The spin of five strongly repelling electrons on a seven-dot piece of the triangular lattice

The dots, with one orbital each, lie on a triangular grid:

   1
 2   3   4   5
   6       7

The nine nearest-neighbour bonds are 1–2–3–4–5, 1–3, 2–6, 3–6, 4–7 and 5–7. The Hamiltonian is H = −t Σ hᵢⱼ + U Σ nᵢ↑nᵢ↓, where hᵢⱼ = Σσ (c†ᵢσ cⱼσ + h.c.) hops along a bond. Here t = 1, so energies are in units of t.

This finite Hubbard model holds five electrons, and E(S) is its lowest energy with total spin S. Which spin does the ground state have at large U, and from which U on can that be proved?

Each U that suffices for the proof is rounded up, as are bounds marked ≤. Ratios come from the printed numbers.

The one-electron levels are −2.77304, −1.91889, 0, 0.43751, 1, 1.36162 and 1.89281. The fully polarized state fills the lowest five, for an energy of −3.2544 at any U. Let T be the hopping, P project on states with no doubly occupied dot, and Q = 1 − P. At U = ∞ only PTP is left.

S | multiplets in P | in Q | lowest of T | lowest of PTP
1/2 | 105 | 385 | −9.3839 | −4.4693
3/2 | 84 | 140 | −7.0275 | −3.7966
5/2 | 21 | 0 | −3.2544 | −3.2544

The doublet wins at U = ∞, and since that state feels no repulsion, its energy E* ≈ −4.4693 is an upper bound at every U. For another spin, let γ be the height of PTP above E*, and κ the depth of T below E*, so that Q(H − E*)Q ≥ U − κ. With B = QTP, the Schur complement shows that this spin lies above E* once U > κ + ‖B(PTP − E*)⁻¹B†‖, and more crudely once U > κ + ‖B‖²/γ. For S = 3/2 the crude value is about 2.5582 + 12.62/0.6727. Keeping all of QHQ gives the exact U at which the spin passes E*. Each value is rounded up and verified (0.04 s in all), and covers every larger U. S = 5/2 has no states in Q, and stays above E*.

S | κ | γ | ‖B‖² | U that suffices: crude | with the resolvent | with all of QHQ
3/2 | 2.5582 | 0.6727 | 12.62 | 21.4 | 16.1 | 11.7

So the ground state is a doublet for every U ≥ 11.7. The crude test asks for 1.83 times that, and the resolvent for 1.38 times. The doublet's own energy is lower at finite U, and an upper bound found at one U holds for all smaller U. Using it in place of E* extends the proof a step at a time.

from U | E(1/2) ≤ | first other spin to reach it | proved down to U
11.7 | −5.8435 | 3/2 | 2.56
2.56 | −7.8218 | none | 0

Together these prove S = 1/2 for all U ≥ 0. Uncertified values of E(S) − E*, for the spins that depend on U, are:

U | S = 1/2 | S = 3/2
0.5 | −4.541 | −2.277
1 | −4.203 | −2.020
2 | −3.626 | −1.580
5 | −2.474 | −0.724
10 | −1.555 | −0.103
20 | −0.870 | 0.273
50 | −0.370 | 0.507

Other electron numbers N < 7 go the same way. Near ties at U = ∞ are left undecided.

N | E* | other S | κ | γ | ‖B‖² | U with the resolvent | with all of QHQ
2 | −4.7381 (S = 0) | 1 | −0.0462 | 0.0462 | 0.00 | 0 | 0
3 | −5.5682 (S = 1/2) | 3/2 | −0.8763 | 0.8763 | 0.00 | 0 | 0
4 | −5.5495 (S = 0) | 1 | 1.9155 | 0.6383 | 12.77 | 17.7 | 12.9
4 | the same | 2 | −1.2951 | 1.2951 | 0.00 | 0 | 0
6 | −2.587 (S = 0 or 1, within 0.01) | – | – | – | – | – | –